Which solvable potential comes closest to a power plus a logarithm?

In the continuum in three dimensions, H = −∇² + V(r) (ħ = 1, mass ½), with V(r) = r² − 15 ln r. With n radial nodes, bound the levels (n = 0, ℓ = 3), (n = 3, ℓ = 0), (n = 0, ℓ = 6) and (n = 2, ℓ = 3) by pointwise comparison with solvable potentials. Errors, in brackets, are relative to the kinetic energy.

Bounds are rounded outwards (lower ones down, upper ones up). Errors and the gap come from the printed numbers.

Let U be V plus the centrifugal term. If U − W ≥ c everywhere, min–max puts each level above c plus W's level, and U − W ≤ c puts it below. Each c is proved in interval arithmetic, for rounded parameters. Only some of the forms tried are listed. On each side the last is the best, leaving aside any that barely improves on a simpler one. Errors are measured from the middle of the node count's interval.

For n = 0, ℓ = 3, U = r² − 15 ln r + 12/r², and a validated node count gives −4.6032 < E < −4.6031, with a kinetic energy near 2.22.
- The oscillator form, W = s(s − 1)/r² + b²r², has the level b(4n + 2s + 1). With s = 4 and b = 0.467: W = 12/r² + 0.218089r² and U − W ≥ −9.457, tightest at r ≈ 3.1. Adding 0.467·9 ≈ 4.203 gives E ≥ −5.26 (30%).
- The Morse form, W = α²b²(e^(−2α(r − s)) − 2e^(−α(r − s))), has the level −α²(b − n − ½)² if b > n + ½, on the whole line, which only lowers it. With α = 0.17, s = 2.98 and b = 53.1: W = 81.486729[e^(−0.34(r − 2.98)) − 2e^(−0.17(r − 2.98))] and U − W ≥ 75.3226, tightest at r ≈ 2.4. Adding −(0.17·52.6)² ≈ −79.9594 gives E ≥ −4.637 (1.5%).
- From below, the search found no gain from moving s away from 4 in the oscillator form.
- Pseudoharmonic, with s = 9.37 and b = 1: W = 78.4269/r² + r² and U − W ≤ −23.858, tightest at r ≈ 3.0. Adding 1·19.74 ≈ 19.740 gives E ≤ −4.11 (22%).
- The trigonometric Rosen–Morse form, W = s(s − 1)α²/sin²(αr) − bα cot(αr), has the level −b²/(2n + 2s)² + α²(n + s)² inside a wall at π/α. With α = 0.45, s = 7.41 and b = 10.2: W = 9.61836525/sin²(0.45r) − 4.59 cot(0.45r) and U − W ≤ −15.1953, tightest at r ≈ 2.5 and 3.6. Adding 3.3345² − (10.2/14.82)² ≈ 10.6452 gives E ≤ −4.550 (2.4%).
The gap is 3.9%. This is how far the two best curves lie from U:
r | 1.9 | 2.5 | 3.1 | 3.7 | 4.3
probability inside r | 2% | 16% | 53% | 87% | 98%
Morse, below | 0.161 | 0.001 | 0.019 | 0.024 | 0.132
trigonometric Rosen–Morse, above | 0.399 | 0.001 | 0.024 | 0.001 | 0.311

For n = 3, ℓ = 0, U = r² − 15 ln r, and a validated node count gives 2.593 < E < 2.594, with a kinetic energy near 5.27.
- Morse, with α = 0.12, s = 2.75 and b = 104: W = 155.7504[e^(−0.24(r − 2.75)) − 2e^(−0.12(r − 2.75))] and U − W ≥ 147.839, tightest at r ≈ 1.5 and 4.6. Adding −(0.12·100.5)² ≈ −145.444 gives E ≥ 2.39 (3.9%).
- Trigonometric Rosen–Morse, with α = 0.45, s = 5.35 and b = 9.88: W = 4.71268125/sin²(0.45r) − 4.446 cot(0.45r) and U − W ≤ −10.252, tightest at r ≈ 1.6 and 4.7. Adding 3.7575² − (9.88/16.7)² ≈ 13.769 gives E ≤ 3.52 (18%).

For n = 0, ℓ = 6, U = r² − 15 ln r + 42/r², and a validated node count gives −1.5132 < E < −1.5131, with a kinetic energy near 4.68.
- Oscillator, with s = 7 and b = 0.616: W = 42/r² + 0.379456r² and U − W ≥ −11.191, tightest at r ≈ 3.5. Adding 0.616·15 ≈ 9.240 gives E ≥ −1.96 (9.5%).
- Morse, with α = 0.2, s = 3.35 and b = 41.3: W = 68.2276[e^(−0.4(r − 3.35)) − 2e^(−0.2(r − 3.35))] and U − W ≥ 65.0438, tightest at r ≈ 3.9. Adding −(0.2·40.8)² ≈ −66.5856 gives E ≥ −1.542 (0.62%).
- Pseudoharmonic, with s = 11.7 and b = 1: W = 125.19/r² + r² and U − W ≤ −25.546, tightest at r ≈ 3.3. Adding 1·24.4 ≈ 24.400 gives E ≤ −1.14 (8.0%).
- Trigonometric Rosen–Morse, with α = 0.39, s = 10.3 and b = 20.2: W = 14.569659/sin²(0.39r) − 7.878 cot(0.39r) and U − W ≤ −16.6531, tightest at r ≈ 2.8 and 4.0. Adding 4.017² − (20.2/20.6)² ≈ 15.1747 gives E ≤ −1.478 (0.75%).

For n = 2, ℓ = 3, U = r² − 15 ln r + 12/r², and a validated node count gives 1.667 < E < 1.668, with a kinetic energy near 5.73.
- Oscillator, with s = 4 and b = 0.653: W = 12/r² + 0.426409r² and U − W ≥ −11.781, tightest at r ≈ 3.6. Adding 0.653·17 ≈ 11.101 gives E ≥ −0.68 (41%).
- Morse, with α = 0.16, s = 2.99 and b = 62.8: W = 100.962304[e^(−0.32(r − 2.99)) − 2e^(−0.16(r − 2.99))] and U − W ≥ 94.59, tightest at r ≈ 2.0 and 4.6. Adding −(0.16·60.3)² ≈ −93.084 gives E ≥ 1.50 (2.9%).
- Pseudoharmonic, with s = 9.35 and b = 1: W = 78.0725/r² + r² and U − W ≤ −23.818, tightest at r ≈ 3.0. Adding 1·27.7 ≈ 27.700 gives E ≤ 3.89 (39%).
- Trigonometric Rosen–Morse, with α = 0.42, s = 7.34 and b = 14.3: W = 8.20887984/sin²(0.42r) − 6.006 cot(0.42r) and U − W ≤ −12.807, tightest at r ≈ 2.0 and 4.5. Adding 3.9228² − (14.3/18.68)² ≈ 14.802 gives E ≤ 2.00 (5.8%).

By these comparisons, the step from (n = 0, ℓ = 6) up to (n = 2, ℓ = 3) is between 2.97 and 3.55, which proves their order.